Order of two Bloch levels at k = (1/2, 1/2, 0) in a base-centred orthorhombic lattice with space group Cccm

A particle in the infinite continuum has H = −∇² + V, with

V = 1.5 C₁ + 0.8 C₂
C₁ = cos x cos y
C₂ = sin x sin y cos z

The coordinates are the phases bᵢ·r of the conventional cell's reciprocal basis, so ∇² = ∂x² + 1.5∂y² + 2∂z², with energies in units of ħ²b₁²/2m. Reciprocal vectors G = (h, j, l) have integer entries with h + j even, and |G|² = h² + 1.5j² + 2l².

At Bloch vector k = (1/2, 1/2, 0), sector A is odd under (x, y, z) → (−x, −y, −z) and (−x, −y, z). Sector B is even under (−x, −y, z) and (x, y, −z). Bound their lowest levels, E_A and E_B, and Δ = E_B − E_A.

Bounds are rounded outwards (lower ones down, upper ones up). Percentages and bounds on Δ come from the printed numbers.

Term by term V ≥ −(1.5×1 + 0.8×1) = −2.3, and subdividing the cell proves V ≥ v = −1.51.

Sector A has symmetrized waves of kinetic energy 0.625, 2.625, 2.625, …, of which twelve are needed.

function | kinetic energy t | mean square
f₁ = sin(x/2 + y/2) | 0.625 | 1/2
f₂ = sin(3x/2 − y/2) | 2.625 | 1/2
f₃ = sin(x/2 + y/2) cos z | 2.625 | 1/4
f₄ = sin(x/2 − 3y/2) | 3.625 | 1/2
f₅ = sin(3x/2 − y/2) cos z | 4.625 | 1/4
f₆ = sin(3x/2 + 3y/2) | 5.625 | 1/2
f₇ = sin(x/2 − 3y/2) cos z | 5.625 | 1/4
f₈ = sin(5x/2 + y/2) | 6.625 | 1/2
f₉ = sin(3x/2 + 3y/2) cos z | 7.625 | 1/4
f₁₀ = sin(5x/2 + y/2) cos z | 8.625 | 1/4
f₁₁ = sin(5x/2 − 3y/2) | 9.625 | 1/2
f₁₂ = sin(5x/2 − 3y/2) cos z | 11.625 | 1/4

C₁f₁ = −(1/4) f₁ + (1/4) f₂ − (1/4) f₄ + (1/4) f₆
C₂f₁ = (1/4) f₃ + (1/4) f₅ − (1/4) f₇ − (1/4) f₉
Vf₁ = −0.375 f₁ + 0.375 f₂ + 0.2 f₃ − 0.375 f₄ + 0.2 f₅ + 0.375 f₆ − 0.2 f₇ − 0.2 f₉
C₁f₂ = (1/4) f₁ + (1/4) f₄ + (1/4) f₈ + (1/4) f₁₁
C₂f₂ = (1/4) f₃ − (1/4) f₇ − (1/4) f₁₀ + (1/4) f₁₂
Vf₂ = 0.375 f₁ + 0.2 f₃ + 0.375 f₄ − 0.2 f₇ + 0.375 f₈ − 0.2 f₁₀ + 0.375 f₁₁ + 0.2 f₁₂

So f₁ has energy θ = 0.625 − 0.375 = 0.25, and squared couplings (after normalization) w₂ = 0.375² = 0.140625, w₃ = 0.2²/2 = 0.02, w₄ = 0.375² = 0.140625, w₅ = 0.2²/2 = 0.02, w₆ = 0.375² = 0.140625, w₇ = 0.2²/2 = 0.02 and w₉ = 0.2²/2 = 0.02. Orthogonal to f₁ and f₂, H ≥ t + v ≥ 2.625 − 1.51 = 1.115. So E = 0.042 is a lower bound if the Schur complement of H − E on f₁ and f₂ is nonnegative. Each other function lowers that by at most the product of its couplings over t + v − E, which leaves 1/2 × [[a, b], [b, c]], with
a = 0.208 − 0.02/1.073 − 0.140625/2.073 − 0.02/3.073 − 0.160625/4.073 − 0.02/6.073 ≥ 0.0722
c = 2.583 − 0.02/1.073 − 0.140625/2.073 − 0.02/4.073 − 0.140625/5.073 − 0.02/7.073 − 0.140625/8.073 − 0.02/10.073 ≥ 2.4416
|b| = |0.375 − 0.02/1.073 + 0.140625/2.073 − 0.02/4.073| ≤ 0.4193
As a > 0 and ac ≥ b², E_A ≥ 0.042. From above, f₁ + u f₂ has energy (0.25 + 0.75 u + 2.625 u²)/(1 + u²), and u = −0.15 gives E_A ≤ 0.193.

Sector B starts at t = 0.625, 2.625, 2.625, …, of which twelve are needed.

function | t | mean square
g₁ = cos(x/2 + y/2) | 0.625 | 1/2
g₂ = cos(3x/2 − y/2) | 2.625 | 1/2
g₃ = cos(x/2 + y/2) cos z | 2.625 | 1/4
g₄ = cos(x/2 − 3y/2) | 3.625 | 1/2
g₅ = cos(3x/2 − y/2) cos z | 4.625 | 1/4
g₆ = cos(3x/2 + 3y/2) | 5.625 | 1/2
g₇ = cos(x/2 − 3y/2) cos z | 5.625 | 1/4
g₈ = cos(5x/2 + y/2) | 6.625 | 1/2
g₉ = cos(3x/2 + 3y/2) cos z | 7.625 | 1/4
g₁₀ = cos(5x/2 + y/2) cos z | 8.625 | 1/4
g₁₁ = cos(5x/2 − 3y/2) | 9.625 | 1/2
g₁₂ = cos(5x/2 − 3y/2) cos z | 11.625 | 1/4

C₁g₁ = (1/4) g₁ + (1/4) g₂ + (1/4) g₄ + (1/4) g₆
C₂g₁ = −(1/4) g₃ + (1/4) g₅ + (1/4) g₇ − (1/4) g₉
Vg₁ = 0.375 g₁ + 0.375 g₂ − 0.2 g₃ + 0.375 g₄ + 0.2 g₅ + 0.375 g₆ + 0.2 g₇ − 0.2 g₉
C₁g₂ = (1/4) g₁ + (1/4) g₄ + (1/4) g₈ + (1/4) g₁₁
C₂g₂ = (1/4) g₃ − (1/4) g₇ − (1/4) g₁₀ + (1/4) g₁₂
Vg₂ = 0.375 g₁ + 0.2 g₃ + 0.375 g₄ − 0.2 g₇ + 0.375 g₈ − 0.2 g₁₀ + 0.375 g₁₁ + 0.2 g₁₂

Here θ = 0.625 + 0.375 = 1, and w₂ = 0.375² = 0.140625, w₃ = 0.2²/2 = 0.02, w₄ = 0.375² = 0.140625, w₅ = 0.2²/2 = 0.02, w₆ = 0.375² = 0.140625, w₇ = 0.2²/2 = 0.02 and w₉ = 0.2²/2 = 0.02. Keeping g₁ and g₂, with E = 0.723 below 2.625 − 1.51:
a = 0.277 − 0.02/0.392 − 0.140625/1.392 − 0.02/2.392 − 0.160625/3.392 − 0.02/5.392 ≥ 0.0655
c = 1.902 − 0.02/0.392 − 0.140625/1.392 − 0.02/3.392 − 0.140625/4.392 − 0.02/6.392 − 0.140625/7.392 − 0.02/9.392 ≥ 1.6877
|b| = |0.375 + 0.02/0.392 − 0.140625/1.392 + 0.02/3.392| ≤ 0.3309
As a > 0 and ac ≥ b², E_B ≥ 0.723. From above, g₁ + u g₂ has energy (1 + 0.75 u + 2.625 u²)/(1 + u²), and u = −0.22 gives E_B ≤ 0.918.

So far 0.53 ≤ Δ ≤ 0.876, which already puts A lower. Now let P project on a sector's n functions of least kinetic energy, listed above or not. Ritz's upper bound ignores the rest. Schur's lower bound keeps the couplings to them, but lowers V to −1.51 among them. Aronszajn's lowers W = V + 1.51 ≥ 0 to WP(PWP)⁻¹PW, and also bounds the second level, which Temple's inequality needs.

sector | n | Ritz (upper) | Schur | Aronszajn | Temple | (upper − best lower)/splitting | time
A | 1 | 0.25 | −0.01 | 0.03 | −0.34 | 30% | 4 ms
A | 3 | 0.19 | 0.05 | 0.07 | −0.03 | 17% | 4 ms
A | 7 | 0.1049 | 0.0979 | 0.0983 | 0.0822 | 0.91% | 5 ms
A | 18 | 0.09947 | 0.09932 | 0.09932 | 0.09849 | 0.021% | 5 ms
A | 41 | 0.09933680 | 0.09933611 | 0.09933611 | 0.09932872 | 9.5×10⁻⁵% | 8 ms
B | 1 | 1.00 | 0.56 | 0.61 | −3.37 | 54% | 4 ms
B | 3 | 0.91 | 0.76 | 0.78 | 0.62 | 18% | 4 ms
B | 7 | 0.8297 | 0.8234 | 0.8237 | 0.8075 | 0.83% | 5 ms
B | 18 | 0.82506 | 0.82486 | 0.82486 | 0.82359 | 0.028% | 5 ms
B | 41 | 0.82488607 | 0.82488529 | 0.82488530 | 0.82487550 | 0.00011% | 8 ms

Hence 0.72554850 ≤ Δ ≤ 0.72554996, and A is lower. Among all the levels at this k (uncertified), E_A is band 1 and E_B is band 2.

First-order perturbation theory gives Δ = 0.75. Second order gives 0.25 − 0.160625/2 − 0.140625/3 − 0.02/4 − 0.160625/5 − 0.02/7 ≈ 0.0828 for A, which is provably too low, by about 2.3% of |Δ|. For B it gives 1 − 0.160625/2 − 0.140625/3 − 0.02/4 − 0.160625/5 − 0.02/7 ≈ 0.8328, which is provably too high, by about 1.1% of |Δ|.

Against E_B ≈ 0.82489, at n = 7 the Ritz value, 0.82961, is 0.00472 too high and the Schur bound, 0.82347, is 0.00142 too low. The omitted part of the state has mean kinetic energy 8.0 and mean potential 0.1 (uncertified), where the bound assumes −1.51. Giving every omitted function the least of their kinetic energies, 6.625, makes the Schur bound 0.82107, which multiplies its error by 2.7. Using the floor −2.3 instead makes the Schur bound 0.82239, which multiplies its error by 1.8.